Charge transfer with six strictly correlated electrons on 11 sites of a simple cubic lattice

A finite lattice model has six electrons, at most one per site. The sites are A (2,1,0), B (2,2,0), C (0,0,1), D (1,0,1), E (1,1,1), F (2,1,1), G (1,2,1), H (1,0,2), J (0,1,2), K (1,1,2), L (2,1,2). The Coulomb pair energy 60/r is rounded to w = 60, 42, 35, 30, 27, 24, 21, 20 at squared distances r² = 1, 2, 3, 4, 5, 6, 8, 9. For 0 ≤ x ≤ 0.8 the mean occupations are ρ = A 0.3, B 0.6, C 0.4, D 0.9, E 0.8 − x, F 0.2, G 0.2 + x, H 1 − x, J 0.7, K 0.8, L 0.1 + x. A plan is a mixture of configurations (lists of occupied sites) with these means, and V(x) is the least mean repulsion of any plan.

The pair energies are
   B  C  D  E  F  G  H  J  K  L
A 60 24 35 42 60 35 24 21 27 30
B    20 24 35 42 42 20 20 24 27
C       60 42 27 27 42 42 35 24
D          60 42 30 60 35 42 35
E             60 60 42 42 60 42
F                42 35 27 42 60
G                   27 35 42 35
H                      42 60 42
J                         60 30
K                            60

Lower bounds. For a potential u on the sites, let c be the least of repulsion minus summed u over the 462 configurations. Averaging over a plan gives V(x) ≥ c + Σ u_i ρ_i(x), a line of slope u_G + u_L − u_E − u_H. Each u below is optimal at the stated x, and a configuration that attains c is in brackets.
1. At x = 0, u = (26, 0, 58, 109, 128, 69, 46, 83, 58, 109, 39) has c = 627 − 488 = 139 (ACDEJK) and Σuρ = 469.2 − 126x, so V ≥ 608.2 − 126x.
2. At x = 0.8, u = (11, 0, 39, 79, 94, 73, 46, 71, 53, 108, 65) has c = 552 − 362 = 190 (ADGJKL) and Σuρ = 390 − 54x, so V ≥ 580 − 54x.
3. Lines 1 and 2 cross at x ≈ 0.39, where u = (14, 0, 41, 90, 109, 58, 46, 72, 47, 112, 44) has c = 541 − 347 = 194 (ACDGKL) and Σuρ = 408.5 − 91x, so V ≥ 602.5 − 91x.
4. Lines 1 and 3 cross at x ≈ 0.16, where u = (26, 0, 50, 104, 123, 69, 46, 80, 55, 119, 49) has c = 570 − 425 = 145 (ACDGHK) and Σuρ = 461.4 − 108x, so V ≥ 606.4 − 108x.
5. Lines 2 and 3 cross at x ≈ 0.61, where u = (12, 0, 37, 81, 98, 58, 46, 72, 50, 108, 49) has c = 575 − 369 = 206 (ADGHJK) and Σuρ = 388.8 − 75x, so V ≥ 594.8 − 75x.
6. Lines 3 and 4 cross at x ≈ 0.23, where u = (15, 0, 42, 93, 112, 58, 46, 72, 47, 111, 41) has c = 570 − 379 = 191 (ACDGHK) and Σuρ = 413.2 − 97x, so V ≥ 604.2 − 97x.
7. Lines 3 and 5 cross at x ≈ 0.48, where u = (14, 0, 39, 83, 108, 60, 50, 72, 50, 112, 49) has c = 541 − 347 = 194 (ACDGKL) and Σuρ = 404.4 − 81x, so V ≥ 598.4 − 81x.
8. Lines 2 and 5 cross at x ≈ 0.70, where u = (11, 0, 39, 80, 95, 73, 46, 72, 53, 109, 65) has c = 552 − 364 = 188 (ADGJKL) and Σuρ = 393.5 − 56x, so V ≥ 581.5 − 56x.
9. Lines 3 and 6 cross at x ≈ 0.28, where u = (14, 0, 41, 91, 111, 57, 46, 71, 47, 111, 41) has c = 589 − 394 = 195 (ACEGHK) and Σuρ = 408.7 − 95x, so V ≥ 603.7 − 95x.
10. Lines 3 and 7 cross at x = 0.41, where u = (14, 0, 39, 84, 105, 60, 46, 72, 49, 112, 48) has c = 541 − 343 = 198 (ACDGKL) and Σuρ = 401.3 − 83x, so V ≥ 599.3 − 83x.

Upper bounds. At both ends, and wherever the highest line changes, a plan attains it:
x = 0: 0.4 BDEHJK + 0.1 ACDGHK + 0.1 ACEHJL + 0.1 ADEHJK + 0.1 BCDEHK + 0.1 BDEFHJ + 0.1 CDFGHK costs 0.4·626 + 0.1·570 + 0.1·531 + 0.1·652 + 0.1·626 + 0.1·586 + 0.1·613 = 608.2.
Lines 1 and 4, x = 1.8/18 = 0.1: 0.4 BDEHJK + 0.1 ACDGHK + 0.1 ACEGHK + 0.1 ADEHJL + 0.1 BCDFJK + 0.1 BDEHJL + 0.1 CDFGHK costs 0.4·626 + 0.1·570 + 0.1·589 + 0.1·582 + 0.1·542 + 0.1·556 + 0.1·613 = 595.6.
Lines 4 and 6, x = 2.2/11 = 0.2: 0.2 ADGHJK + 0.2 BDEHJK + 0.2 BDEHJL + 0.1 ACEGHK + 0.1 BCDEKL + 0.1 BCDFJK + 0.1 CDFGHK costs 0.2·575 + 0.2·626 + 0.2·556 + 0.1·589 + 0.1·590 + 0.1·542 + 0.1·613 = 584.8.
Lines 6 and 9, x = 0.5/2 = 0.25: 0.3 ADGHJK + 0.2 BDEHJL + 0.15 BCDEKL + 0.1 BCEFHK + 0.1 BDEHJK + 0.1 CDFGJK + 0.05 BCDGHK costs 0.3·575 + 0.2·556 + 0.15·590 + 0.1·586 + 0.1·626 + 0.1·588 + 0.05·555 = 579.95.
Lines 9 and 3, x = 1.2/4 = 0.3: 0.3 ADGHJK + 0.2 BDEHJL + 0.1 BCDEKL + 0.1 BCDGHK + 0.1 BCEFHK + 0.1 BDEJKL + 0.1 CDFGJK costs 0.3·575 + 0.2·556 + 0.1·590 + 0.1·555 + 0.1·586 + 0.1·596 + 0.1·588 = 575.2.
Lines 3 and 10, x = 3.2/8 = 0.4: 0.3 ADGHJK + 0.2 BCDGKL + 0.2 BDEHJL + 0.1 BCEFHK + 0.1 BDEJKL + 0.1 CDFGJK costs 0.3·575 + 0.2·527 + 0.2·556 + 0.1·586 + 0.1·596 + 0.1·588 = 566.1.
Lines 10 and 7, x = 0.9/2 = 0.45: 0.25 ADGHJK + 0.2 BDEHJL + 0.15 BCDGKL + 0.15 BDEJKL + 0.1 BCFGHK + 0.1 CDFGJK + 0.05 ACDGKL costs 0.25·575 + 0.2·556 + 0.15·527 + 0.15·596 + 0.1·527 + 0.1·588 + 0.05·541 = 561.95.
Lines 7 and 5, x = 3.6/6 = 0.6: 0.3 BCDGKL + 0.2 ADGJKL + 0.1 ADGHJK + 0.1 BCEHJL + 0.1 BDEHJL + 0.1 BDFGJK + 0.1 DFGHJK costs 0.3·527 + 0.2·552 + 0.1·575 + 0.1·512 + 0.1·556 + 0.1·549 + 0.1·621 = 549.8.
Lines 5 and 8, x = 13.3/19 = 0.7: 0.3 ADGJKL + 0.3 BCDGKL + 0.1 BCEHJL + 0.1 BDFGJK + 0.1 BDGHJL + 0.1 DFGHJK costs 0.3·552 + 0.3·527 + 0.1·512 + 0.1·549 + 0.1·504 + 0.1·621 = 542.3.
Lines 8 and 2, x = 1.5/2 = 0.75: 0.3 ADGJKL + 0.25 BCDGKL + 0.1 BDGHJL + 0.1 BDGJKL + 0.05 BCEHJL + 0.05 BCFGHK + 0.05 BDFGJK + 0.05 CDFGJK + 0.05 DFGHJL costs 0.3·552 + 0.25·527 + 0.1·504 + 0.1·541 + 0.05·512 + 0.05·527 + 0.05·549 + 0.05·588 + 0.05·577 = 539.5.
x = 0.8: 0.3 ADGJKL + 0.3 BCDGKL + 0.1 BDFGJK + 0.1 BDGHJL + 0.1 BDGJKL + 0.1 CFGHJL costs 0.3·552 + 0.3·527 + 0.1·549 + 0.1·504 + 0.1·541 + 0.1·537 = 536.8.
Mixing neighbouring plans attains it in between, so V is exact throughout. Its greatest sag below its end-to-end chord is 6.4, and relative to that the largest gap was 125% with 2 lines, 32% with 3 or 4, 11% with 5 or 6, 1.4% with 7 and 1.3% with 8 or 9.

At a kink two potentials are optimal, so their difference stops a combination of counts n from fluctuating:
x | slope | in every optimal plan
0.1 | −126 → −108 | 10n(KL) − 3n(HJ) − 5n(DE) − 8n(C) = −6, and also n(KL) = 1
0.2 | −108 → −97 | 8n(BG) − 3n(ADEF) = 2
0.25 | −97 → −95 | n(BGJKL) − n(D) = 2
0.3 | −95 → −91 | 3n(L) + n(FHK) − n(D) − 2n(E) = 1
0.4 | −91 → −83 | 2n(L) + n(FJ) − n(C) − 2n(E) − 3n(D) = −2
0.45 | −83 → −81 | 4n(G) + 3n(E) + n(JL) − n(D) = 4
0.6 | −81 → −75 | n(BHJL) − n(GK) − 4n(E) = 0, and also n(EK) = 1
0.7 | −75 → −56 | 16n(L) + 15n(F) + 3n(J) + 2n(C) + n(K) − n(AD) − 3n(E) = 18, and also n(FL) = 1
0.75 | −56 → −54 | n(DEHK) = 2
For any bias b between −75 and −56, V(x) − bx is least at x = 0.7.